Delsarte–Yudin bounds for 32 particles on the sphere S⁴ with the Gaussian core exp(−1.5r²)

N = 32 classical particles lie on the unit sphere in ℝ⁵, and r is the chord between two. The energy E sums exp(−1.5r²) over all 496 pairs, and E₀ is its minimum.

Bounds are rounded outwards (lower ones down, upper ones up). Gaps come from the printed bounds, and shares of the gap are rounded so that they add up.

With t = x·y = 1 − r²/2, a pair has f(t) = exp(3t − 3). The zonal polynomials of S⁴ are P₁ = t, P₂ = (5t² − 1)/4, P₃ = (7t³ − 3t)/4, P₄ = (21t⁴ − 14t² + 1)/8, P₅ = (33t⁵ − 30t³ + 5t)/8, P₆ = (429t⁶ − 495t⁴ + 135t² − 5)/64, … By the addition theorem, each structure factor S_k = 1 + (1/16) Σ_pairs P_k(t) is a sum of squares. For h = Σ c_k P_k,
E = 512 c₀ − 16 h(1) + Σ_pairs (f − h) + 16 Σ_(k≥1) c_k S_k,
so E₀ ≥ 512 c₀ − 16 h(1) if h ≤ f and c₁, c₂, … ≥ 0.

Where should h touch f? The uniform moments are ⟨t^j⟩ = 0, 1/5, 0, 3/35, 0, 1/21, … If S₁ to S_m vanished, a particle's 31 partners would have Σ t^j = 32⟨t^j⟩ − 1 = −1, 27/5, −1, 61/35, −1, 11/21, … up to j = m. Rule m, the Gauss or Radau quadrature for these sums, puts w partners at each root t of a polynomial. As f's derivatives are nonnegative, its Hermite interpolant there is an h ≤ f. Each has c_k ≥ 0, and proves E₀ ≥ 16 Σ w f. The last column is the rule's own 1 + Σ w P_(m+1)(t), which no real configuration can make negative. All entries are calculated from the unrounded t and w.
m | polynomial | t (w) | f(t) | lower bound | S_(m+1)
1 | 31t + 1 | −1/31 (31) | 0.04519 | 22.4 | −6.7
2 | (t + 1)(75t − 11) | −1 (4.84), 0.147 (26.16) | 0.002479, 0.07730 | 32.55 | −6.6
3 | 65t² + 10t − 11 | −0.495 (13.85), 0.342 (17.15) | 0.01126, 0.1387 | 40.57 | −1.8
4 | (t + 1)(77t² − 2t − 11) | −1 (1.13), −0.365 (15.28), 0.391 (14.59) | 0.002479, 0.01665, 0.1610 | 41.701 | −0.39
5 | 42t³ + 35t² − 8t − 5 | −0.898 (1.85), −1/3 (14.95), 0.398 (14.19) | 0.003368, 0.01832, 0.1642 | 41.7771 | 3.5
At m = 6, the rule has a root outside (−1, 1). Rule 5 has S₇ = 1.6, S₈ = −0.71, S₉ = 0.86, S₁₀ = 1.2, S₁₁ = 1.2.

For an explicit h of degree 5, round the nodes to −0.9, −0.9, −0.3, −0.3, 0.4, 0.4 (doubled where h is tangent). Calculated unrounded and shown to 7 decimals, f's divided differences are
order 0: 0.003346, 0.003346, 0.0202419, 0.0202419, 0.1652989, 0.1652989
order 1: 0.0100379, 0.0281599, 0.0607257, 0.2072243, 0.4958967
order 2: 0.0302034, 0.0542764, 0.2092836, 0.4123892
order 3: 0.0401217, 0.1192363, 0.2901508
order 4: 0.0608574, 0.1314727
order 5: 0.0543194
h = 0.003346 + 0.0100379(t + 0.9) + 0.0302034(t + 0.9)² + 0.0401217(t + 0.9)²(t + 0.3) + 0.0608574(t + 0.9)²(t + 0.3)² + 0.0543194(t + 0.9)²(t + 0.3)²(t − 0.4)
= 0.0494469 + 0.1478841t + 0.2271346t² + 0.2415853t³ + 0.1694963t⁴ + 0.0543194t⁵
= 0.1094021 + 0.2643539 P₁ + 0.2721057 P₂ + 0.1662666 P₃ + 0.06457 P₄ + 0.0131683 P₅.
Here f − h = (t + 0.9)²(t + 0.3)²(t − 0.4)² f⁽⁶⁾(ξ)/720 ≥ 0, h(1) = 0.8898666 and E₀ ≥ 41.776.

Rule 5 violates S₈ ≥ 0. Linear programs go further, with h ≤ f proved in interval arithmetic.
degree | k > 5 held at S_k ≈ 0 | nearest shells t (w) with w ≥ 0.01, uncertified | lower bound | next S_k ≤ −0.002 (k ≤ 20) | seconds
8 | 8 | −0.778 (1.66), −0.324 (14.58), 0.399 (14.14) | 41.7811 | S₉ = −0.096 | 0.04
9 | 8, 9 | −0.727 (1.57), −0.322 (14.43), 0.399 (14.13) | 41.7816 | – | 0.04

The best of 1000 numerical descents has, numerically, 2 kinds of site (20 + 12). Its pairs lie at t = −1 (×16), −0.447 (×120), −1/3 (×90), −1/5 (×30), 1/5 (×30), 1/3 (×90), 0.447 (×120), where f = 0.002479, 0.01302, 0.01832, 0.02732, 0.09072, 0.1353, 0.1905 (at the unrounded t). Its verified energy gives 41.7816 ≤ E₀ ≤ 41.8255. Random positions average 55.38, so the correlation energy (the amount that the upper bound saves) is 13.55. Relative to the correlation energy, the gap is 143% at degree 1, 68% at 2, 9.3% at 3, 0.92% at 4, 0.36% at 5, 0.33% at 8 and 0.32% at 9.

Of the remaining gap of 0.0439, Σ (f − h) supplies 59.1% (all shares are uncertified, and from unrounded values). Here the trial's pairs are assigned to the relaxed optimum's nearest shell in t:
r | partners, relaxed | partners, trial | share of gap
1.097 | 14.1 | 15 | 55.5%
1.626 | 14.4 | 15 | 3.6%
1.858 | 1.57 | 0 | 0%
1.988 | 0.88 | 1 | under 0.1%
The S_k supply 40.9%. Forbidding P_k at degree 9 adds the last column to the relative gap. A 0 means zero within the solvers' tolerance.
k | c_k | relaxed S_k | trial S_k | share of gap | loss
1 | 0.264 | 0 | 0 | 0% | 277%
2 | 0.272 | 0 | 0 | 0% | 127%
3 | 0.167 | 0 | 0 | 0% | 59%
4 | 0.0650 | 0 | 0.0053 | 12.7% | 8.3%
5 | 0.0138 | 0 | 0 | 0% | 0.53%
6 | 0 | 3.6 | 4.1 | 0% | 0
7 | 0 | 1.3 | 0 | 0% | 0
8 | 0.000816 | 0 | 0.95 | 28.2% | 0.033%
9 | 0.000343 | 0 | 0 | 0% | 0.0036%

No slack term can exceed the gap, so a ground state has every r ≥ 0.5 (by interval bounds on the last f − h; the trial's least is 1.051) and S₁ ≤ 0.0439/(16c₁) ≤ 0.011, or |Σx| ≤ 0.60.